An electron and a repulsive charge in a hard sphere with an electric field and a magnetic field

In atomic units and without spin, H = ½(p + A)² + 1/r + 0.8z, with A = 2(−y, x, 0), in the continuum ball r < 2, with ψ = 0 at its wall. Enclose E, the lowest level with L_z = −2. Levels are counted within that sector.

Bounds are rounded outwards (lower ones and floors down, upper ones up). Gaps come from the printed numbers.

Split off U = 0.8z + 2(x² + y²), which is at least −1.6 in the ball. The rest, including 2L_z, separates, and local energies bound its first levels:
level | orbital | at least | with U = −1.6
1 | 3d | 0.961 | −0.639
2 | 4f | 2.858 | 1.258
3 | 5g | 5.087 | 3.487
4 | 4d | 7.351 | 5.751

Try f = r²(2 − r)Y(2, −2), where Y(ℓ, m) are normalized spherical harmonics with Condon–Shortley signs.
  zY(2, −2) = r[(√7/7)Y(3, −2)], and ⟨r⟩ = 7/5.
  (x² + y²)Y(2, −2) = r²[(6/7)Y(2, −2) − (2√3/21)Y(4, −2)], and ⟨r²⟩ = 112/55.
With ⟨½p²⟩ = 9/2 and ⟨1/r⟩ = 3/4, E ≤ 4.5 + 0.75 − 4 + 192/55 ≤ 4.741, and the variance is 14.15. Temple's bound E ≥ ⟨H⟩ − variance/(ρ − ⟨H⟩) needs a floor ρ under level 2 but above ⟨H⟩, and 1.258 is too low.

To raise it, replace U by sU − 1.6(1 − s), so that every level rises with s. A floor ρ for one level then stays valid at larger s. There, each negative root of (H − ρ)v = μ(H − ρ)²v in a basis gives a floor ρ + 1/μ for one of the levels below (Lehmann). With 105 polynomials, and each s chosen beforehand from their Ritz values:
s | floor used | new floors, from level 1 | seconds, given the matrices
0.5 | 5.751 for level 4 | 1.598, 3.312, 5.503 | 0.004
1 | 5.503 for level 3 | 3.610, 5.264 | 0.003
With ρ = 5.264 as the floor for level 2, the single function f gives about 4.7409 − 14.15/0.5231, so E ≥ −23. Two orthogonal functions, each normalized, do better:
function | row of H | row of H² | coefficient
r²(2 − r)Y(2, −2) | 4.7409, 2.7108 | 36.631, 72.349 | 15
r²(2 − r)(r − 7/5)Y(2, −2) | 2.7108, 12.0588 | 72.349, 271.029 | −4
That mixture has ⟨H⟩ ≈ 934.3473/241 ≈ 3.8770, ⟨H²⟩ ≈ 3896.559/241 ≈ 16.168 and variance 1.14, so 3.05 ≤ E ≤ 3.88.

Lehmann's lower bound is Temple's for the best mixture. Here it and Ritz's upper bound use polynomials in r, x, y and z that vanish at the wall, and Δ ≈ 1.65 is the distance to level 2.
degree | functions | Lehmann from 5.264 | Ritz | gap/Δ | seconds, given the matrices
3 | 1 | −23 | 5 | 17 | 0.002
4 | 3 | 3.05 | 3.81 | 0.46 | 0.002
5 | 6 | 3.28 | 3.69 | 0.25 | 0.003
6 | 10 | 3.566 | 3.623 | 0.035 | 0.003
7 | 15 | 3.6047 | 3.6131 | 0.0051 | 0.003
9 | 28 | 3.61077 | 3.61091 | 8.5e-5 | 0.003
11 | 45 | 3.6108751 | 3.6108811 | 3.6e-6 | 0.004
13 | 66 | 3.610880809 | 3.610880851 | 2.5e-8 | 0.005
The first floor, 1.258, is below E itself.

The best function has ⟨z⟩ ≈ −0.312 (f has 0) and ⟨x² + y²⟩ ≈ 1.22 (f has 1.75), and its largest weights are 0.8919 on Y(2, −2), 0.0731 on Y(3, −2), 0.0320 on Y(4, −2), 0.0025 on Y(5, −2) and 4.5e-4 on Y(6, −2) (uncertified).

Scaling the applied fields:
factor | steps in s | level 2's floor before | after | lower | upper
0.1 | 0 | 6.298 | 6.298 | 4.59170 | 4.59171
0.3 | 1 | 5.178 | 5.891 | 4.02863 | 4.02864
0.7 | 2 | 2.938 | 5.285 | 3.54533 | 3.54534
1 | 2 | 1.258 | 5.264 | 3.61088 | 3.61089
1.3 | 3 | −0.422 | 5.523 | 3.87649 | 3.87650